A Delsarte–Yudin test of an eigenspace embedding of the point graph of a generalized quadrangle of order (4, 2) with all antipodes as a ground state of 1/r on S²³

N = 90 classical particles lie on the unit sphere in ℝ²⁴, and r is the chord between two. The energy E sums 1/r over all 4005 pairs, and E₀ is its minimum. The candidate is the vertices of the point graph of a generalized quadrangle of order (4, 2), which is distance-regular with intersection array {12, 8; 1, 3}, projected on the eigenspace −3 of its adjacency matrix and normalized, together with their negatives.

Bounds are rounded outwards (lower ones down, upper ones up). Unlike other decimals, differences from a bound (also as percentages) use its printed value.

A vertex has 12, 32 others at graph distances 1, 2. The eigenvalue equation for the inner products t_i at distance i reads 12t₁ = −3, 1 + 3t₁ + 8t₂ = −3t₁, so they are −1/4, 1/16. Their squares sum to 15/8 over all vertices, which confirms the dimension 45/(15/8) = 24. The negatives repeat each count with the opposite sign.

With t = x·y = 1 − r²/2, a pair has f(t) = 1/(2 − 2t)^(1/2). The zonal polynomials of S²³ are P₁ = t, P₂ = (24t² − 1)/23, P₃ = (26t³ − 3t)/23, P₄ = (728t⁴ − 156t² + 3)/575, … Decimals are calculated from unrounded values, and then rounded.
t | partners n | f | P₂ | P₃ | P₄
−1 | 1 | 0.5 | 1 | −1 | 1
−1/4 | 12 | 0.6324555 | 1/46 | 11/736 | −5/736
−1/16 | 32 | 0.6859943 | −29/736 | 371/47104 | 787/188416
1/16 | 32 | 0.7302967 | −29/736 | −371/47104 | 787/188416
1/4 | 12 | 0.8164966 | 1/46 | −11/736 | −5/736
So E/N = ½ Σ n f = 31.60437. The candidate's structure factors S_k = 1 + Σ n P_k are S₁ = 0, S₂ = 0, S₃ = 0, S₄ = 6195/2944, so it's a 3-design. Any configuration's S_k are sums of squares, and for h = Σ c_k P_k,
2E/N = 90c₀ − h(1) + Σ n (f − h) + Σ_(k≥1) c_k S_k.
A bound needs h ≤ f and c₁, c₂, … ≥ 0.

In an ideal 3-design, the 89 partners would have Σt = −1, Σt² = 11/4, Σt³ = −1. Gauss quadrature puts them at the roots of 260t² + 92t − 7, that is at −0.4182, 0.0644, with weights 13.94, 75.06. Let h touch f nearby. The divided differences of f at −3/7, −3/7, 1/10, 1/10 are
order 0: 0.591608, 0.591608, 0.745356, 0.745356
order 1: 0.2070628, 0.2908746, 0.4140867
order 2: 0.1585629, 0.2331039
order 3: 0.1410234
Newton's products expand as
t + 3/7 = 3/7 + P₁
(t + 3/7)² = 265/1176 + (6/7) P₁ + (23/24) P₂
(t + 3/7)²(t − 1/10) = 31/2352 + (1359/6370) P₁ + (1219/1680) P₂ + (23/26) P₃
So h = 0.7179385 + 0.3730603 P₁ + 0.254282 P₂ + 0.1247515 P₃. The slack f − h = (t + 3/7)²(t − 1/10)² f⁽⁴⁾(ξ)/24 is nonnegative, like every derivative of f. Hence E₀/N ≥ (90c₀ − h(1))/2 ≈ (90 × 0.7179385 − 1.470032)/2, and
31.5722 ≤ E₀/N ≤ 31.6044.

These bounds differ by 0.0322, which is 8.0% of the 0.403 saved over random positions. Of the slack, 39.8% comes from t = −1, 7.3% from t = −1/4, 20.3% from t = −1/16, 2.2% from t = 1/16 and 30.4% from t = 1/4. The candidate is not a ground state: numerical descent reaches a verified E/N ≤ 31.5850, which is below the candidate's E/N by 0.0194, or 60% of the gap. So 31.5722 ≤ E₀/N ≤ 31.5850.

Lower degrees give 31.29 (degree 1, contacts at −0.011) and 31.49 (degree 2, contacts at −1, 0.02).